How much charge puts PH¹⁵⁺'s 1sσ level at −1250/9?

An electron in ℝ³ has H = −½Δ − λ(15/r_A + 1/r_B) in atomic units, with A and B fixed 0.12 apart. 1sσ is the lowest level with axial angular momentum 0. We enclose the coupling λ at which its energy is −1250/9.

Bounds are rounded outwards (lower ones down, upper ones up), and the denominator ⟨P·WP⟩ is rounded down. Gaps come from the printed bounds.

Put ξ = (r_A+r_B)/0.12, η = (r_B−r_A)/0.12 and ψ = e^(−ξ)P(ξ,η). Times 2r_Ar_B, the equation becomes LP = λWP, with W = 1.92ξ + 1.68η ≥ 0.24 and
LP = −(ξ²−1)(P_ξξ − 2P_ξ) − 2ξ(P_ξ − P) − (1−η²)(P_ηη − P) + 2ηP_η.
L is symmetric for the weight e^(−2ξ), under which ξ and η are independent, with ⟨ξ⟩ = 3/2, ⟨ξ²⟩ = 5/2, ⟨η²⟩ = 1/3, ⟨η⁴⟩ = 1/5, ⟨η⁶⟩ = 1/7, ⟨η⁸⟩ = 1/9 and ⟨η¹⁰⟩ = 1/11.

λ is the lowest eigenvalue of this problem, and Temple's bound needs a floor ρ under the second. The values of 1/λ are the eigenvalues of the attraction relative to −½Δ + 1250/9. For one charge Z they are (3/50)Z times 1 (once), 1/2, 1/3, …, from hydrogen's levels at m = 0. By Weyl's inequality, the sum's second is at most A's second plus B's first. So 1/λ₂ ≤ (9/10)(1/2) + (3/50)(1), and ρ = 100/51 will do. Adding the two top ones already gives λ ≥ 25/24.

L acts as
L(1) = 1 + 2ξ − η²,
L(η) = 3η + 2ξη − η³,
L(η²) = −2 + 7η² + 2ξη² − η⁴,
L(η³) = −6η + 13η³ + 2ξη³ − η⁵,
so P = 15 + 14η + 7η² + 2η³ has LP = 1 + 30ξ + 30η + 28ξη + 34η² + 14ξη² + 12η³ + 4ξη³ − 7η⁴ − 2η⁵ and WP = 28.8ξ + 25.2η + 26.88ξη + 23.52η² + 13.44ξη² + 11.76η³ + 3.84ξη³ + 3.36η⁴.
Then ⟨P·LP⟩/⟨P·WP⟩ ≈ 1537.232/1427.821, the mean, is between 1.07662 and 1.07663, so λ ≤ 1.07663. The residual f = LP − 1.08WP is
1 − 1.104ξ + 2.784η − 1.0304ξη + 8.5984η² − 0.5152ξη² − 0.7008η³ − 0.1472ξη³ − 10.6288η⁴ − 2η⁵.
Averaged over η, f² is about 4.666 − 5.497ξ + 2.069ξ², and its exact coefficients give ⟨f²⟩ ≤ 1.60. The variance is at most ⟨f²/W⟩/⟨P·WP⟩, and W ≥ 0.24 puts that under 1.60/(0.24×1427.821) ≤ 0.00467. Temple's bound, mean − variance/(ρ − mean), is λ ≥ 1.07662 − 0.00467/(100/51 − 1.07663) ≥ 1.0713.

Goerisch's device recovers what W ≥ 0.24 wastes: for any polynomial w, ⟨f²/W⟩ ≤ 2⟨fw⟩ − ⟨Ww²⟩ + ⟨(f−Ww)²⟩/0.24. From 6.67 at w = 0, the best w of degrees (0,1) in ξ and η gives 5.94 (λ ≥ 1.07191), (1,2) gives 3.58 (λ ≥ 1.07378), (1,4) gives 0.749 (λ ≥ 1.07602), (2,6) gives 0.499 (λ ≥ 1.07622) and (4,8) gives 0.449 (λ ≥ 1.07626).

At w = 0, dropping any term but the 15 from 15 + 14η + 7η² + 2η³ leaves only λ ≤ 1.25 without 14η, [0.27, 1.11] without 7η² and [1.008, 1.079] without 2η³.

Lehmann's method maximizes Temple's bound over all P of given degrees in ξ and η, still with ρ = 100/51. The small w has the same degrees as P, and the large w, which the gap refers to, one more in ξ and two more in η. Each row raises whichever degree turns out to help more.
degrees | λ ≥ (small w) | λ ≥ (large w) | λ ≤ | gap/λ | time
(0,0) | none | 0.717 | 1.274 | 52% | 3 ms
(0,1) | 0.799 | 1.045 | 1.098 | 4.9% | 5 ms
(0,2) | 1.0513 | 1.0724 | 1.0777 | 0.49% | 5 ms
(0,3) | 1.07393 | 1.07612 | 1.07660 | 0.045% | 7 ms
(0,4) | 1.07526 | 1.07636 | 1.07658 | 0.020% | 8 ms
(1,4) | 1.076386 | 1.076492 | 1.076524 | 0.0030% | 40 ms
(2,4) | 1.0764866 | 1.0765120 | 1.0765215 | 0.00088% | 60 ms
(2,5) | 1.0765037 | 1.0765168 | 1.0765212 | 0.00041% | 0.1 s
(3,5) | 1.07651766 | 1.07652004 | 1.07652096 | 8.5×10⁻⁵% | 0.2 s

By scaling, charges 15 and 1 at the distance 0.12λ have the energy (−1250/9)/λ². By the virial theorem, distance times energy falls as they part, so PH¹⁵⁺ at 0.12 has 1sσ above (−1250/9)/1.07652 ≥ −129.1.